Raising a lower bound a few operators at a time: 10 electrons in 7 orbitals of formyl chloride with its C–Cl bond stretched to 2.00 Å, with one electron added

Formyl chloride (CHClO, SMILES O=CCl), with its C–Cl bond stretched from 1.74 to 2.00 Å. Bond lengths in Å: C–H 1.10. We keep 10 electrons in 7 localized RHF/6-31G orbitals, and freeze the other 22. Filled in the mean field: 1 = s(Cl), 2 = σ(C–H), 3 = p(O), 4 = σ(C–Cl), 5 = p(Cl). Empty: 6 = σ*(C–Cl), 7 = σ*(C–H).

Let a_p and b_p remove an up and a down electron from orbital p, and E_pq = a_p†a_q + b_p†b_q. Then H = Σ h_pq E_pq + ½ Σ (pq|rs) (E_pq E_rs − δ_qr E_ps) is defined by these rounded integrals, with h_pq = h_qp and (pq|rs) = (qp|rs) = (rs|pq). Any others are set to zero. That can drop small repulsion integrals, apart from their mean field, which we add to h. With that and the rounding, this H is only a model of the active space. Energies are in millihartree.
h11 = −4097, h22 = −3741, h33 = −3250, h44 = −4011, h55 = −3573, h66 = −3467, h77 = −2718, h12 = −12, h13 = −51, h14 = −308, h15 = −4, h16 = 192, h17 = 12, h23 = −81, h24 = −175, h25 = −21, h26 = −83, h27 = −348, h34 = 97, h35 = −10, h36 = 199, h37 = −7, h45 = −3, h46 = 8, h47 = 80, h57 = 20, h67 = −110
(11|11) = 603, (11|22) = 208, (11|33) = 185, (11|44) = 416, (11|55) = 522, (11|66) = 355, (11|77) = 203, (22|22) = 706, (22|33) = 313, (22|44) = 355, (22|55) = 225, (22|66) = 409, (22|77) = 639, (33|33) = 719, (33|44) = 276, (33|55) = 197, (33|66) = 374, (33|77) = 310, (44|44) = 525, (44|55) = 412, (44|66) = 470, (44|77) = 335, (55|55) = 523, (55|66) = 348, (55|77) = 218, (66|66) = 502, (66|77) = 386, (77|77) = 637
(14|14) = 48, (15|15) = 108, (16|16) = 42, (24|24) = 21, (26|26) = 27, (27|27) = 154, (34|34) = 11, (36|36) = 66, (37|37) = 13, (45|45) = 26, (46|46) = 129, (47|47) = 19, (56|56) = 13, (67|67) = 24
(11|13) = −11, (11|14) = −18, (11|16) = 27, (11|17) = 13, (11|24) = 14, (11|26) = 18, (11|27) = 22, (11|34) = 28, (11|36) = −49, (11|46) = −121, (11|47) = −30, (11|57) = −13, (11|67) = 28, (22|12) = −8, (22|13) = 10, (22|14) = 16, (22|15) = 11, (22|16) = −35, (22|17) = −13, (22|24) = −15, (22|26) = −17, (22|27) = 32, (22|34) = −32, (22|36) = −39, (22|37) = 31, (22|45) = 13, (22|46) = 115, (22|47) = 46, (22|57) = 8, (22|67) = −11, (33|13) = 10, (33|14) = 12, (33|15) = −9, (33|16) = −23, (33|23) = 17, (33|26) = −13, (33|27) = 51, (33|34) = −13, (33|36) = 130, (33|37) = −45, (33|45) = −10, (33|46) = 78, (33|47) = −14, (33|67) = −52, (44|13) = 11, (44|14) = 50, (44|16) = −48, (44|24) = 36, (44|26) = 31, (44|27) = 63, (44|36) = −60, (44|47) = −16, (44|67) = 16, (55|14) = 20, (55|16) = −10, (55|24) = 16, (55|26) = 18, (55|27) = 23, (55|34) = 20, (55|36) = −43, (55|46) = −95, (55|47) = −25, (55|57) = −11, (55|67) = 23, (66|13) = 10, (66|14) = 25, (66|16) = −38, (66|24) = 27, (66|26) = 20, (66|27) = 94, (66|34) = −23, (66|36) = −38, (66|46) = 67, (66|47) = −12, (66|67) = −9, (77|13) = 9, (77|14) = 14, (77|15) = 8, (77|16) = −31, (77|17) = −11, (77|24) = −21, (77|25) = −8, (77|26) = −16, (77|27) = −17, (77|34) = −28, (77|36) = −32, (77|37) = 33, (77|45) = 9, (77|46) = 104, (77|47) = 47, (77|57) = 10, (77|67) = −13
(13|14) = 11, (13|16) = −11, (14|16) = −43, (14|17) = −9, (15|45) = 22, (15|56) = −13, (16|17) = 9, (16|27) = −10, (16|46) = −12, (23|26) = −8, (23|27) = 11, (23|67) = −8, (24|26) = 21, (24|27) = 27, (24|46) = 8, (24|67) = 12, (26|27) = 9, (26|67) = 18, (27|34) = −15, (27|36) = −15, (27|46) = 42, (27|47) = −20, (27|67) = −11, (34|46) = −35, (36|37) = −22, (36|67) = −11, (45|56) = −17, (46|47) = 15, (46|67) = −20, (47|67) = 10

Here we add one electron, and keep the same orbitals and geometry.

E₀ is the lowest energy of this finite-basis H for 11 electrons with total spin 1/2. ⟨H⟩ is linear in the moments γ_pq = ⟨E_pq⟩ and Γ(pq|rs) = ⟨E_pq E_rs⟩ − δ_qr γ_ps, the spin-free one- and two-electron reduced density matrices (RDMs). As H is real, we can take the state to be real, with γ_pq = γ_qp and Γ(pq|rs) = Γ(rs|pq) = Γ(qp|sr). Minimizing ⟨H⟩ over all values of the moments that meet a chosen set of necessary conditions is a semidefinite program, and gives a lower bound (the variational 2-RDM method, or bootstrap).

Our operators are the excitations E_pq, the triplet excitations M_pq = √6 b_p†a_q, the singlet pairs S_pq = b_q a_p + b_p a_q, the triplet pairs T_pq = √6 a_q a_p, the hole pairs S† and T†, and c_p = √2 a_p and c†. The square roots only clear fractions. Averaging a state over all directions of its spin leaves γ and Γ unchanged, so we always do so, for trial states too. Then γ and Γ determine the averages of our operators' products. Normal ordering gives
⟨E_pq†E_rs⟩ = δ_pr γ_qs + Γ(qp|rs)
⟨M_pq†M_rs⟩ = 3δ_pr γ_qs − Γ(qp|rs) − 2Γ(qs|rp)
⟨S_pq†S_rs⟩ = Γ(pr|qs) + Γ(ps|qr)

The N-representability conditions that we impose are:
- Sum rules, two for the number of electrons and one for the total spin: Σ γ_pp = 11, Σ_r Γ(pq|rr) = 10γ_pq and Σ Γ(pq|qp) = −40.
- Box bounds: 0 ≤ γ_pp ≤ 2, 0 ≤ Γ(pp|qq) ≤ 4, and any other γ is within ±1 and Γ within ±2.
- ⟨A†A⟩ ≥ 0 for each single operator A above.
- The square O†O has ⟨O†O⟩ ≥ 0 for every real combination O of the operators in a chosen basis, so that their moment matrix ⟨A†B⟩ is positive semidefinite. It has a block for each type of operator, and the constant 1 counts as type E. Complete blocks give the P (S, T), Q (S†, T†) and G (E, M) conditions.

This H is small enough to diagonalize, so we do that first. To make a trial state, we take the main kets of the exact lowest state, and optimize and round their amplitudes. This trial state, which we don't normalize, gives an upper bound. In its kets, pq creates the singlet pair a_p†b_q† + a_q†b_p†, pp creates a_p†b_p†, and a lone p creates a_p†.
ψ = 500|11 22 33 44 55 6⟩ + 148|11 22 33 44 55 7⟩ + 51|11 22 33 55 66 4⟩ − 43|11 27 33 44 55 6⟩ − 40|11 33 44 55 77 6⟩ − 29|11 22 44 55 66 3⟩ − 27|22 33 44 55 66 1⟩ + 25|11 33 44 55 66 2⟩ − 13|11 26 33 44 55 7⟩ − 9|11 22 33 46 55 7⟩ + 9|11 22 33 55 77 4⟩ − 8|11 22 44 55 66 7⟩ + 8|11 27 33 55 66 4⟩ − 6|11 22 33 55 66 7⟩ − 6|11 22 44 55 67 3⟩ − 6|11 24 33 55 77 6⟩ − 6|11 33 55 66 77 4⟩ + 5|11 22 36 44 55 7⟩ + 5|11 33 46 55 77 2⟩ − 4|11 22 33 55 77 6⟩ − 4|11 22 44 55 77 6⟩ − 4|11 33 44 55 77 2⟩ − 4|22 33 44 55 67 1⟩ + 3|11 44 55 66 77 3⟩ + 3|16 22 33 44 55 7⟩ + 2|11 22 33 55 67 4⟩ + 2|11 22 44 55 77 3⟩ − 2|11 27 44 55 66 3⟩ − 2|11 33 55 66 77 2⟩ − 2|22 33 44 55 77 1⟩ + 2|33 44 55 66 77 1⟩ + |11 26 44 55 77 3⟩
Its energy is U ≈ −22165.865, and its correlation energy, counted from the determinant of its most occupied natural orbitals, is 17.6. The orbitals hold 2.00, 1.97, 2.00, 1.99, 2.00, 0.94 and 0.10 electrons. By the gap we mean U minus the lower bound, and by a gain or loss a rise or fall of the lower bound. We also solve with complete blocks beforehand, and use that bound and E₀ to judge our progress and decide when to stop.

We start from 49 operators, and add 11 by a quick search that, after each solve, takes the candidate with the highest estimated gain per operator. That gives this basis:
Complete blocks: S†, T†
Block E: E22, E27, E64, E72, E76
Block S: S22, S26, S27, S47, S67, S77
The bound is then −22176.52.

At each step we look for single operators or small groups that would rule out the current minimizer, and shortlist them, mainly by cheap estimates that use ψ. We try each candidate by solving again, and keep the one that raises the bound most per operator. Those that we show or work through are picked afterwards: the winner, and a sample that favours large gains and violations. Choices are made before rounding, and ties or very near ties are broken arbitrarily. Gains, losses and computed bounds follow from the rounded gaps, so a very small gain or loss shows as zero. Moments, matrix entries, weights and other diagnostics are each rounded from unrounded values, so they can disagree in the last digits, or show as zero when small. Numbers are computed in floating point unless they are called proved. Proved bounds are rounded outwards, and the windows between them come from the printed numbers, as do percentages. By the minimizer we mean the optimal moments, taken near their analytic centre if they aren't unique.

In tables, O combines the new operators, and perhaps some already in the basis, so that its square has a negative average at the minimizer.

Steps 1 to 3, showing only what we keep:
step | gap | add | O | ⟨O†O⟩ | in ψ | gain
1 | 10.65 | E46 | E46 + 0.9 E27 + 0.1 E22 + 0.1 E64 + 0.1 E72 | −0.011 | 0.0049 | 1.80
2 | 8.85 | E63 | E27 + 0.1 E72 + 0.08 E22 − 0.07 E63 − 0.06 E76 + 0.05 E64 | −0.0047 | 0.0059 | 0.73
3 | 8.12 | E74 | E27 + 0.1 E72 + 0.07 E22 − 0.07 E76 + 0.04 E64 − 0.04 E74 | −0.0013 | 0.0042 | 0.67

The dual solution is a certificate: it writes ⟨H⟩ as the bound plus nonnegative terms, such as weighted squares. A term's slack is its value in ψ, so the slacks add up to the gap and show where the bound, or ψ, falls short. In a tight certificate, an operator's square can therefore have a large weight only if the operator nearly annihilates ψ. A certificate's split into squares isn't unique, so squares that we quote in different places can come from different splits. If a square averages to −v at the minimizer, forcing it up to zero should raise the bound by about kv²/2, where k is its stiffness. A new operator often gains more than that, since it allows other squares too. One extra solve gives the stiffness of every square: 1/k = gᵀ(∇²Φ)⁻¹g, where g is the gradient of that average with respect to the independent moments, and Φ = −μ Σ log det is the interior-point solver's barrier, summed over the blocks and scalar inequalities, at the central path's point with μ = gap/200.

Step 4. The gap is 7.45. We try 30 candidates, and show 7.
The off-diagonal moments that lower the minimizer's energy most, relative to ψ, are Γ(27|27) = −0.171 (−0.145 in ψ; coefficient 154 in ⟨H⟩, counting every term with this moment), γ67 = 0.288 (0.272 in ψ; coefficient −220 in ⟨H⟩) and Γ(33|67) = 0.576 (0.542 in ψ; coefficient −104 in ⟨H⟩).
add | lowest eigenvector of the enlarged matrix | eigenvalue −v | eigenvector's square in ψ | k | kv²/2 | gain
E26 | 0.8 E27 − 0.6 E26 − 0.1 E46 + 0.08 E72 + … | −0.0057 | 0.0033 | 10000 | 0.16 | 0.35
E37, E66 | 0.8 E37 − 0.5 E66 + 0.3 E22 + 0.2 E27 + … | −0.025 | 0.0057 | 1000 | 0.31 | 0.58
E47 | 0.9 E47 − 0.4 E46 − 0.1 E27 + 0.06 E76 + … | −0.0064 | 0.0026 | 16000 | 0.33 | 0.56
E52 | 0.7 E27 − 0.7 E52 + 0.07 E72 + 0.06 E22 + … | −0.0022 | 0.0010 | 51000 | 0.12 | 0.21
M37, M76, M77 | 0.7 M37 − 0.7 M77 + 0.2 M76 | −0.11 | 0.015 | 75 | 0.45 | 0.52
S37 | 0.8 S77 + 0.5 S37 − 0.2 S67 + 0.1 S47 + … | −0.045 | 0.024 | 260 | 0.26 | 0.57
S37, S66 | 0.8 S77 − 0.5 S66 + 0.4 S37 + 0.06 S22 + … | −0.089 | 0.017 | 55 | 0.22 | 0.93
We keep S37, which takes a singlet pair from p(O) and σ*(C–H). Since S37 takes an electron from the nearly empty σ*(C–H), it nearly annihilates ψ, and its square averages to only 0.10 there. The new certificate has S37 in the square of S77 − 0.26 S27 + 0.23 S47 + 0.17 S37 + …, with weight 40, and its cross terms with S37 supply 27 of the coefficient 66 of Γ(37|77) in ⟨H⟩.

Step 5. The gap is 6.88. We try 30 candidates, and show 10.
Slack in each block or other part of the certificate, leaving out any that rounds to zero: single operators 0.1, E 0.8, S 1.5, S† 3.3, T† 1.2.
(a) The minimizer has Γ(17|77) = 0.028 (0.001 in ψ; coefficient −22 in ⟨H⟩). For A = M17, B = M77 and C = M76,
⟨A†A⟩ = 3γ77 − 2Γ(11|77) − Γ(17|71) = 0.00
⟨A†B⟩ = −3Γ(17|77) = −0.09, ⟨B†B⟩ = 3γ77 − 3Γ(77|77) = 0.28
⟨A†C⟩ = −3Γ(17|67) = −0.01, ⟨B†C⟩ = 3γ67 − 3Γ(67|77) = 0.90, ⟨C†C⟩ = 3γ66 − 2Γ(66|77) − Γ(67|76) = 2.75
So O = A + B − 0.3C has ⟨O†O⟩ = −0.19, against 0.031 in ψ.
Adding M17, M76 and M77 would give the enlarged matrix the lowest eigenvalue −0.084, whose eigenvector's square has stiffness 100, which suggests a gain of 0.35. They gain 0.43.
(b) The minimizer has γ67 = 0.294 (0.272 in ψ; coefficient −220 in ⟨H⟩) and Γ(47|74) = −0.114 (−0.103 in ψ; coefficient 19 in ⟨H⟩). For A = E47, B = E27 and C = E46,
⟨A†A⟩ = γ77 + Γ(47|74) = 0
⟨A†B⟩ = Γ(27|74) = −0.0095, ⟨B†B⟩ = γ77 + Γ(27|72) = 0.040
⟨A†C⟩ = γ67 + Γ(46|74) = −0.0001, ⟨B†C⟩ = Γ(27|64) = 0.018, ⟨C†C⟩ = γ66 + Γ(46|64) = 0.014
So O = A + 0.4B − 0.4C has ⟨O†O⟩ = −0.0046, against 0.00090 in ψ.
Adding E47 would give eigenvalue −0.0065 and stiffness 16000, so we expect 0.34. It gains 0.58.
(c) The minimizer has Γ(67|67) = 0.051 (0.00 in ψ; coefficient 24 in ⟨H⟩), Γ(66|66) = 0.042 and Γ(77|77) = 0.021. For O = S77 − 0.8 S66,
⟨O†O⟩ = 2Γ(77|77) + 1.28Γ(66|66) − 3.2Γ(67|67) = 0.042 + 0.054 − 0.163 = −0.067, against 0.066 in ψ.
Adding S66 would give eigenvalue −0.072 and stiffness 40, so we expect 0.10. It gains 0.36.
Gains from other candidates: E12 → 0.25; E17 and E66 → 0.45; E26 → 0.38; E31 → 0.18; M57, M76 and M77 → 0.26; S17 → 0.47; S24 → 0.14.
We keep E47, which moves an electron from σ*(C–H) to σ(C–Cl). Since E47 puts an electron into the nearly full σ(C–Cl), it nearly annihilates ψ, and its square averages to only 0.0017 there. The new certificate has E47 in the square of E47 − 0.48 E46 + 0.14 E27 + 0.03 E76 + …, with weight 118, and its cross terms with E47 supply −113 of the coefficient −220 of γ67 in ⟨H⟩.

Step 6. The gap is 6.30. We try 31 candidates, and show 7.
Terms with most slack, taking at most one from each block: the square of S26† + 0.68 S27† − 0.54 S33† − 0.51 S47† + … with weight 66 has 1.5; the square of S77 + 0.9 S67 − 0.52 S27 + 0.28 S47 + … with weight 62 has 1.1; the square of E27 + 0.44 E46 − 0.12 E47 + 0.11 E72 + … with weight 336 has 0.7.
(a) The minimizer has γ67 = 0.293 (0.272 in ψ; coefficient −220 in ⟨H⟩). For A = E26, B = E27, C = E46 and D = E72,
⟨A†A⟩ = γ66 + Γ(26|62) = 0.0098
⟨A†B⟩ = γ67 + Γ(26|72) = 0.00878, ⟨B†B⟩ = γ77 + Γ(27|72) = 0.0395
⟨A†C⟩ = Γ(26|64) = −0.00042, ⟨B†C⟩ = Γ(27|64) = 0.01704, ⟨C†C⟩ = γ66 + Γ(46|64) = 0.0148
⟨A†D⟩ = Γ(26|27) = 0.0335, ⟨B†D⟩ = Γ(27|27) = −0.1717, ⟨C†D⟩ = Γ(27|46) = −0.046, ⟨D†D⟩ = γ22 + Γ(27|72) = 1.90
So O = A − 0.9B + 0.7C − 0.08D has ⟨O†O⟩ = −0.0016, against 0.0037 in ψ.
Adding E26 would give eigenvalue −0.0049 and stiffness 11000, so we expect 0.13. It gains 0.30.
(b) The minimizer has Γ(67|67) = 0.047 (0.00 in ψ; coefficient 24 in ⟨H⟩), Γ(66|66) = 0.043, Γ(66|67) = 0.024, Γ(66|77) = 0.04, Γ(67|76) = −0.01, Γ(67|77) = −0.007 and Γ(77|77) = 0.021. For O = S77 − 0.9 S66 + 0.7 S67,
⟨O†O⟩ = 2Γ(77|77) + 1.62Γ(66|66) + 0.49[Γ(66|77) + Γ(67|76)] − 3.6Γ(67|67) + 2.8Γ(67|77) − 2.52Γ(66|67) = 0.042 + 0.070 + 0.015 − 0.169 − 0.020 − 0.060 = −0.122, against 0.061 in ψ.
Adding S66 would give eigenvalue −0.070 and stiffness 44, so we expect 0.11. It gains 0.68.
Gains from other candidates: M17, M76 and M77 → 0.48; M57, M76 and M77 → 0.31; S17 → 0.47; S24 → 0.12; S57 → 0.22.
We keep S66, which takes a singlet pair from σ*(C–Cl).

Step 7. The gap is 5.62. We try 30 candidates, and show 7.
The minimizer has Γ(66|67) = 0.017 (0.010 in ψ; coefficient −18 in ⟨H⟩) and Γ(47|76) = −0.004 (0.003 in ψ; coefficient 20 in ⟨H⟩). For A = S67, B = S66, C = S47 and D = S46,
⟨A†A⟩ = Γ(66|77) + Γ(67|76) = 0.0296
⟨A†B⟩ = 2Γ(66|67) = 0.0349, ⟨B†B⟩ = 2Γ(66|66) = 0.0835
⟨A†C⟩ = Γ(46|77) + Γ(47|76) = −0.0143, ⟨B†C⟩ = 2Γ(46|76) = −0.0452, ⟨C†C⟩ = Γ(44|77) + Γ(47|74) = 0.107
⟨A†D⟩ = Γ(46|67) + Γ(47|66) = −0.0063, ⟨B†D⟩ = 2Γ(46|66) = −0.182, ⟨C†D⟩ = Γ(44|67) + Γ(46|74) = 0.276, ⟨D†D⟩ = Γ(44|66) + Γ(46|64) = 0.932
So O = A − 0.8B + 0.6C − 0.3D has ⟨O†O⟩ = −0.0071, against 0.031 in ψ.
Adding S46 would give eigenvalue −0.0094 and stiffness 2200, so we expect 0.10. It gains 0.23.
Other candidates:
add | eigenvector | −v | in ψ | k | kv²/2 | gain
E52 | 0.7 E27 − 0.7 E52 + 0.06 E72 + 0.06 E22 + … | −0.0022 | 0.00084 | 68000 | 0.16 | 0.23
M57, M76, M77 | 0.7 M57 − 0.7 M77 + 0.2 M76 | −0.074 | 0.013 | 59 | 0.16 | 0.22
S16, S17 | 0.8 S77 − 0.6 S17 + 0.2 S16 + 0.1 S47 + … | −0.037 | 0.013 | 300 | 0.21 | 0.42
S16, S17, S57 | 0.8 S77 − 0.5 S17 + 0.3 S57 + 0.1 S16 + … | −0.048 | 0.018 | 270 | 0.31 | 0.64
S17 | 0.9 S77 − 0.4 S17 + 0.2 S47 + 0.1 S66 + … | −0.021 | 0.016 | 670 | 0.15 | 0.39
S17, S57 | 0.9 S77 − 0.3 S17 + 0.3 S57 + 0.2 S47 + … | −0.037 | 0.023 | 340 | 0.23 | 0.61
We keep S17, which takes a singlet pair from s(Cl) and σ*(C–H).

Step 8. The gap is 5.23. We try 31 candidates, and show 7.
Off the diagonal, the energy is lowered most by Γ(27|27) = −0.168 (−0.145 in ψ; coefficient 154 in ⟨H⟩), Γ(26|67) = −0.02 (0.02 in ψ; coefficient 36 in ⟨H⟩), γ67 = 0.278 (0.272 in ψ; coefficient −220 in ⟨H⟩) and Γ(11|46) = −0.194 (−0.199 in ψ; coefficient −242 in ⟨H⟩).
add | eigenvector | −v | in ψ | k | kv²/2 | gain
E26 | 0.8 E27 − 0.6 E26 − 0.2 E47 + 0.08 E72 + … | −0.0043 | 0.0029 | 12000 | 0.11 | 0.21
E42, E66, E67 | 0.6 E67 + 0.6 E47 + 0.4 E42 − 0.3 E46 + … | −0.012 | 0.0048 | 3200 | 0.23 | 0.96
E52 | 0.7 E27 − 0.7 E52 + 0.06 E72 + 0.06 E22 + … | −0.0023 | 0.00085 | 70000 | 0.19 | 0.23
S24 | 0.8 S67 − 0.5 S77 − 0.2 S66 + 0.05 S24 + … | −0.0035 | 0.0079 | 16000 | 0.10 | 0.13
S44 | 0.7 S77 − 0.6 S67 + 0.2 S66 + 0.019 S44 + … | −0.0014 | 0.0076 | 50000 | 0.05 | 0.06
S46 | 0.8 S67 − 0.4 S66 + 0.3 S47 − 0.2 S46 + … | −0.0086 | 0.014 | 2200 | 0.08 | 0.20
S57 | 0.9 S77 + 0.4 S57 + 0.2 S47 + 0.1 S37 + … | −0.021 | 0.020 | 340 | 0.07 | 0.22
We keep E42, E66 and E67. The operator E66 − 3.4 E67 takes an electron from the combination of orbitals φ6 − 3.4φ7 (where φ_p is orbital p), which holds only 0.02 electrons. So its square averages to only 0.19 in ψ, against 1.0 for E66 alone. The new certificate has E66 in the square of E67 + 0.89 E42 − 0.54 E66 + 0.47 E27 + …, with weight 80, and its cross terms with E66 supply −86 of the coefficient −220 of γ67 in ⟨H⟩.

Step 9. The gap is 4.27. We try 29 candidates, and show 7.
Slack by part: single operators 0.01, E 1.40, S 0.54, S† 1.74, T† 0.58.
Terms with most slack: the square of E67 + 0.9 E42 − 0.6 E46 − 0.48 E66 + … with weight 89 has 1.0; the square of S47† − 0.83 S26† + 0.76 S33† + 0.56 S46† + … with weight 54 has 0.9.
add | eigenvector | −v | in ψ | k | kv²/2 | gain
E17 | 0.7 E17 − 0.4 E67 + 0.3 E66 − 0.3 E42 + … | −0.0021 | 0.0027 | 4300 | 0.01 | 0.02
E26 | 0.6 E26 − 0.6 E27 − 0.3 E42 + 0.3 E47 + … | −0.0037 | 0.0022 | 23000 | 0.16 | 0.43
E52 | 0.7 E27 − 0.7 E52 + 0.06 E72 + 0.06 E22 + … | −0.0022 | 0.00076 | 67000 | 0.16 | 0.23
E57, E77 | 0.7 E57 − 0.5 E66 + 0.4 E77 − 0.2 E76 + … | −0.031 | 0.0039 | 330 | 0.16 | 0.37
M57, M76, M77 | 0.7 M57 − 0.7 M77 + 0.2 M76 | −0.076 | 0.013 | 62 | 0.18 | 0.22
M57, M77 | M57 − 0.3 M77 | −0.024 | 0.021 | 240 | 0.07 | 0.21
S57 | 0.9 S77 + 0.4 S57 + 0.2 S47 + 0.1 S37 + … | −0.021 | 0.020 | 340 | 0.07 | 0.23
We keep E26, which moves an electron from σ*(C–Cl) to σ(C–H). The new certificate has E26 in the square of E67 + 0.88 E42 + 0.79 E27 − 0.69 E26 + …, with weight 73, and its cross terms with E26 supply −80 of the coefficient −220 of γ67 in ⟨H⟩.

Step 10. The gap is 3.84. We try 29 candidates, and show 8.
(a) The minimizer has Γ(57|77) = −0.028 (0.000 in ψ; coefficient 20 in ⟨H⟩). For A = E57, B = E77 and C = E76,
⟨A†A⟩ = γ77 + Γ(57|75) = 0.001
⟨A†B⟩ = Γ(57|77) = −0.028, ⟨B†B⟩ = γ77 + Γ(77|77) = 0.128
⟨A†C⟩ = Γ(57|67) = −0.002, ⟨B†C⟩ = γ67 + Γ(67|77) = 0.27, ⟨C†C⟩ = γ66 + Γ(67|76) = 0.93
So O = A + 0.5B − 0.1C has ⟨O†O⟩ = −0.012, against 0.012 in ψ.
Adding E57 and E77 would give eigenvalue −0.031 and stiffness 340, so we expect 0.16. They gain 0.34, and separately they gain 0.23 and 0.12.
(b) The minimizer has Γ(57|77) = −0.028 (0.000 in ψ; coefficient 20 in ⟨H⟩), Γ(55|77) = 0.217 (0.209 in ψ), γ77 = 0.109, Γ(57|75) = −0.108 and Γ(77|77) = 0.02. For O = M57 − 0.3 M77,
⟨O†O⟩ = [3γ77 − 2Γ(55|77) − Γ(57|75)] + 0.09[3γ77 − 3Γ(77|77)] + 1.8Γ(57|77) = 0.001 + 0.024 − 0.050 = −0.025, against 0.024 in ψ.
Adding M57 and M77 would give eigenvalue −0.024 and stiffness 240, so we expect 0.07. They gain 0.21.
(c) The minimizer has Γ(17|71) = −0.109 (−0.104 in ψ; coefficient 0 in ⟨H⟩). For A = E17, B = E67 and C = E66,
⟨A†A⟩ = γ77 + Γ(17|71) = 0
⟨A†B⟩ = Γ(17|76) = 0.0015, ⟨B†B⟩ = γ77 + Γ(67|76) = 0.100
⟨A†C⟩ = Γ(17|66) = −0.0037, ⟨B†C⟩ = γ67 + Γ(66|67) = 0.291, ⟨C†C⟩ = γ66 + Γ(66|66) = 0.98
So O = A − 0.2B + 0.06C has ⟨O†O⟩ = −0.00050, against 0.00082 in ψ.
Adding E17 would give eigenvalue −0.0019 and stiffness 4700, so we expect 0.01. It gains 0.03.
Gains from other candidates: E36 → 0.22; S57 → 0.23; E52 → 0.23; E57 → 0.23; S36 → 0.03.
We keep S57, which takes a singlet pair from p(Cl) and σ*(C–H).

Step 11. The gap is 3.61. We try 31 candidates, and show 6.
add | eigenvector | −v | in ψ | k | kv²/2 | gain
E36 | 0.7 E36 − 0.5 E27 + 0.3 E67 − 0.2 E46 + … | −0.0041 | 0.0018 | 20000 | 0.17 | 0.22
E37 | 0.8 E37 − 0.5 E67 − 0.2 E42 − 0.2 E47 + … | −0.010 | 0.0033 | 1300 | 0.07 | 0.20
E61 | 0.8 E27 + 0.4 E46 − 0.3 E67 − 0.03 E61 + … | −0.00092 | 0.0018 | 190000 | 0.08 | 0.20
E77 | 0.5 E67 − 0.5 E27 − 0.4 E66 + 0.2 E77 + … | −0.0012 | 0.0029 | 33000 | 0.02 | 0.11
M72, M76, M77 | M77 − 0.3 M76 + 0.06 M72 | −0.010 | 0.0081 | 1200 | 0.06 | 0.09
S36 | 0.6 S67 − 0.5 S37 − 0.4 S77 + 0.1 S36 + … | −0.0045 | 0.010 | 1500 | 0.02 | 0.03
We keep E36, which moves an electron from σ*(C–Cl) to p(O). The new certificate has E36 in the square of E27 + 0.78 E46 − 0.51 E67 − 0.16 E36 + 0.12 E72 + …, with weight 217, and its cross terms with E36 supply −8.4 of the coefficient −30 of Γ(27|36) in ⟨H⟩.

Step 12. The gap is 3.39. We try 30 candidates, and show 6.
add | eigenvector | −v | in ψ | k | kv²/2 | gain
E14 | 0.6 E14 − 0.6 E27 − 0.4 E46 + 0.3 E67 + … | −0.00026 | 0.0011 | 1200000 | 0.04 | 0.10
E16 | 0.7 E16 − 0.6 E27 + 0.2 E67 − 0.2 E46 + … | −0.0026 | 0.0012 | 23000 | 0.08 | 0.11
E61 | 0.8 E27 + 0.4 E46 − 0.3 E67 − 0.03 E61 + … | −0.00090 | 0.0018 | 190000 | 0.08 | 0.20
E62 | 0.6 E42 + 0.5 E27 − 0.4 E26 − 0.05 E62 + … | −0.00036 | 0.00092 | 240000 | 0.02 | 0.04
E77 | 0.5 E67 − 0.5 E27 − 0.4 E66 + 0.3 E77 + … | −0.0011 | 0.0030 | 35000 | 0.02 | 0.08
S44 | 0.9 S77 − 0.4 S27 + 0.2 S47 + 0.017 S44 + … | −0.0010 | 0.0049 | 55000 | 0.03 | 0.07
We keep E61, which moves an electron from s(Cl) to σ*(C–Cl).

Step 13. The gap is 3.19. We try 30 candidates, and show 6.
Terms with most slack: the square of E46 − 0.96 E67 − 0.79 E42 + 0.47 E26 + … with weight 110 has 0.9; the square of S47† − 0.67 S26† + 0.54 S33† + 0.51 S46† + … with weight 93 has 0.6.
add | eigenvector | −v | in ψ | k | kv²/2 | gain
1 | 0.6 E27 + 0.4 E66 + 0.4 E47 − 0.4 + … | −0.00049 | 0.0011 | 89000 | 0.01 | 0.05
E37 | 0.8 E37 + 0.4 E27 − 0.2 E66 − 0.2 E47 + … | −0.0028 | 0.0012 | 9800 | 0.04 | 0.18
E37, E77 | 0.7 E37 − 0.4 E66 + 0.3 E77 + 0.2 E22 + … | −0.0050 | 0.0018 | 3100 | 0.04 | 0.36
M72, M76, M77 | M77 − 0.3 M76 + 0.06 M72 | −0.010 | 0.0080 | 1300 | 0.07 | 0.08
S24, S44, S46 | 0.8 S77 − 0.5 S67 + 0.4 S66 + 0.1 S46 + … | −0.0055 | 0.0059 | 2100 | 0.03 | 0.10
S44 | 0.9 S77 − 0.4 S27 + 0.2 S47 + 0.017 S44 + … | −0.0010 | 0.0053 | 58000 | 0.03 | 0.06
We keep E37, which moves an electron from σ*(C–H) to p(O). To see why E37 and E63 go together, note that E37|11 22 44 55 66 7⟩ = −E63|11 22 33 44 55 6⟩. These kets have amplitudes −8 and 500 in ψ, so they cancel in E37 − 0.016 E63. Its square averages to 0.00016 in ψ, against 0.00041 for E37 alone. The new certificate has E37 in the square of E37 − 0.42 E36 + 0.16 E27 − 0.07 E66 + …, with weight 245, and its cross terms with E37 supply −206 of the coefficient −220 of γ67 in ⟨H⟩.

Step 14. The gap is 3.01. We try 30 candidates, and show 6.
Slack by part: E 1.21, S 0.43, S† 1.06, T† 0.31.
add | eigenvector | −v | in ψ | k | kv²/2 | gain
E13 | 0.6 E13 − 0.6 E37 + 0.4 E27 + 0.3 E36 + … | −0.00023 | 0.00050 | 1000000 | 0.03 | 0.07
E17, E57, E77 | 0.6 E17 + 0.5 E66 − 0.4 E57 − 0.3 E77 + … | −0.0053 | 0.0020 | 1700 | 0.02 | 0.24
E52 | 0.7 E52 − 0.5 E27 − 0.3 E67 − 0.2 E42 + … | −0.00035 | 0.00091 | 50000 | <0.01 | 0.02
E73 | 0.8 E37 − 0.4 E36 − 0.3 E27 + 0.021 E73 + … | −0.00072 | 0.00091 | 400000 | 0.10 | 0.15
E77 | 0.5 E27 + 0.5 E66 − 0.4 E67 − 0.3 E77 + … | −0.0019 | 0.0021 | 19000 | 0.03 | 0.18
S44 | 0.9 S77 − 0.4 S27 + 0.2 S47 + 0.017 S44 + … | −0.0010 | 0.0042 | 69000 | 0.03 | 0.07
We keep E77, which counts the electrons in σ*(C–H).

Step 15. The gap is 2.829. We try 30 candidates, and show 8.
add | eigenvector | −v | in ψ | k | kv²/2 | gain
E11 | 0.6 E67 − 0.5 E46 + 0.4 E42 − 0.3 E11 + … | −0.00023 | 0.0024 | 910000 | 0.024 | 0.059
E14 | 0.7 E14 − 0.6 E27 − 0.3 E46 + 0.3 E67 + … | −0.00019 | 0.00081 | 1100000 | 0.020 | 0.047
E16 | 0.8 E16 − 0.4 E27 − 0.3 E66 + 0.3 E67 + … | −0.0013 | 0.0011 | 32000 | 0.027 | 0.053
E17 | 0.8 E17 + 0.4 E66 − 0.3 E77 − 0.3 E67 + … | −0.0040 | 0.0018 | 2600 | 0.021 | 0.040
E57 | 0.8 E57 − 0.4 E66 + 0.3 E77 + 0.2 E67 + … | −0.0031 | 0.0016 | 690 | 0.003 | 0.021
E73 | 0.7 E37 − 0.4 E27 − 0.3 E36 + 0.023 E73 + … | −0.00087 | 0.0011 | 320000 | 0.12 | 0.179
S33 | 0.9 S77 + 0.3 S47 − 0.2 S27 + 0.015 S33 + … | −0.00082 | 0.0048 | 80000 | 0.027 | 0.040
S44 | 0.9 S77 + 0.2 S47 − 0.2 S27 + 0.017 S44 + … | −0.0010 | 0.0051 | 75000 | 0.038 | 0.052
We keep E73, which moves an electron from p(O) to σ*(C–H).

Step 16. The gap is 2.650. We try 42 candidates, and show 4.
Gains from some candidates: E16 → 0.055; E32 → 0.004; E57 → 0.022; M17, M76 and M77 → 0.021.
A larger group can help where its members can't. So when progress is slow, we may also add many of a block's operators at once, and repeatedly drop those that the certificate needs least. Of the groups along the way that are small enough for one step (never over 14) and keep over 15% of the gain that the pruning starts with, we take the one that gains most per operator. Blocks that are hardly violated or lack fewer than four operators are left out. A dash means that the operators added gain too little to be worth pruning, or that pruning left no such group.
block | lowest eigenvalue if complete | missing operators | gain from all | group left by pruning | its gain | per operator
E | −0.0063 | 32 | 0.333 | E24, E44 | 0.138 | 0.069
M | −0.026 | 49 | 1.395 | M26, M27, M42, M44, M47, M66, M67, M72, M74, M76, M77 | 0.750 | 0.068
S | −0.0075 | 18 | 0.195 | S24, S44 | 0.093 | 0.047
T | −0.0059 | 21 | 0.187 | T26, T27, T46, T47, T67 | 0.138 | 0.028
We keep E24 and E44.

Step 17. The gap is 2.512. We try 43 candidates, and show 6.
Gains from some candidates: E16 → 0.056; E57 → 0.024; E62 → 0.021; M17, M76 and M77 → 0.020; S16 and S56 → 0.028; S24, S44 and S46 → 0.147.
We again try pruning whole blocks.
block | lowest eigenvalue if complete | missing operators | gain from all | group left by pruning | its gain | per operator
E | −0.0065 | 30 | 0.195 | E16, E32, E57, E62, E75 | 0.146 | 0.029
M | −0.025 | 49 | 1.348 | M26, M27, M47, M62, M64, M66, M67, M72, M74, M76, M77 | 0.750 | 0.068
S | −0.0078 | 18 | 0.205 | S24, S44, S46 | 0.147 | 0.049
T | −0.0050 | 21 | 0.138 | – | – | –
We keep M26, M27, M47, M62, M64, M66, M67, M72, M74, M76 and M77.

With 30 operators added, the bound is −22167.627 and the gap is 1.762. We stop here to keep the program small.

To judge what completing one block would gain, we can add up kv²/2 over the negative eigenvectors that it would have at the last minimizer:
block | lowest eigenvalue | Σ kv²/2 | gain
E | −0.010 | 0.070 | 0.275
M | −0.025 | 0.26 | 0.598
S | −0.0064 | 0.023 | 0.157
T | 0.0014 | 0 | 0.000
Completing every block, which gives all of P, Q and G, would leave a gap of 0.862. Adding the T1 and T2 conditions as well, ⟨O†O + OO†⟩ ≥ 0 for every cubic O, would leave 0.199.

To see which of the first 16 choices still matter, we take each out of the final basis in turn:
operators | gain when added | loss if removed now
E46 | 1.80 | 1.30
E63 | 0.73 | 0.486
E74 | 0.67 | 0.182
S37 | 0.57 | 0.007
E47 | 0.58 | 0.191
S66 | 0.68 | 0.301
S17 | 0.39 | 0.336
E42, E66, E67 | 0.96 | 1.001
E26 | 0.43 | 0.214
S57 | 0.23 | 0.249
E36 | 0.22 | 0.242
E61 | 0.20 | 0.334
E37 | 0.18 | 0.293
E77 | 0.18 | 0.475
E73 | 0.179 | 0.205
E24, E44 | 0.138 | 0.139

A cheaper search takes the candidate with the highest score per operator at each step, without trying the others. Let −v be the lowest eigenvalue that the candidate's block would have at the minimizer, and s the average in ψ of that eigenvector's square. To offset the factors √6, we divide the violations in blocks M, T and T† by 3 before comparing them. From the same start, each score picks up to 13 operators, and stops sooner if it finds no candidate that fits. These are its picks, and the gap after each:
By the violation v: S66 → 10.42; S37 → 9.83; S46 → 8.94; S57 → 8.72; S17 → 8.37; S24 → 7.73; E46 → 6.27; E36 → 5.66; S44 → 5.38; E47 → 5.15; E26 → 4.81; E16 → 4.68; E63 → 4.28.
By the relative violation v/(v + s): S66 → 10.42; E46 → 8.68; E17 → 8.52; E16 → 8.23; E57 → 8.07; E47 → 7.20; S37 → 6.56; E36 → 5.94; E67 → 5.60; E26 → 5.16; E56 → 5.15; S24 → 4.94; E13 → 4.65.
By their product v²/(v + s): S66 → 10.42; S37 → 9.83; S46 → 8.94; S56 and S57 → 8.71; S16 and S17 → 8.30; S24 → 7.65; E46 → 6.23; E36 → 5.60; E47 → 5.29; E26 → 4.96; E16 → 4.85.
By the estimate kv²/2, capped at gap × v/(v + s): E46 → 8.85; E47 → 8.22; E13 → 7.53; E74 → 6.93; S37 → 6.30; S17 → 5.78; E52 → 5.53; E26 → 5.18; S24 → 5.04; E42 and E67 → 4.31; E66 → 3.66; E36 → 3.48.
The search above left 3.39 after 13 operators.

The sum-of-squares certificate for the conditions that we chose, rounded to rational numbers and verified in exact arithmetic, proves E₀ ≥ −22167.628. These are some of its main squares:
weight | operator | slack
390 | E27 + 0.28 E46 − 0.22 E77 − 0.19 E47 + … | 0.17
111 | M47 + 0.17 M27 − 0.16 M67 + 0.05 M77 + … | 0.11
79 | M27 − 0.38 M77 − 0.24 M26 − 0.15 M67 + … | 0.14
39 | S77 − 0.29 S27 + 0.29 S47 + 0.21 S66 + … | 0.24
36 | E46 + 0.87 E26 − 0.82 E67 − 0.65 E77 + … | 0.26
17 | M77 − 0.29 M76 − 0.14 M67 − 0.08 M26 + … | 0.11
The operator M76 − 3.4 M77 takes an electron from the combination of orbitals φ6 − 3.4φ7, which holds only 0.02 electrons. So its square averages to only 0.35 in ψ, against 2.8 for M76 alone.

With the trial state, we have proved −22167.628 ≤ E₀ ≤ −22165.864, a window of 1.764, or 10% of ψ's correlation energy. Our earlier diagonalization gave E₀ ≈ −22166.057, so the lower bound is off by 1.571 and the upper by 0.193.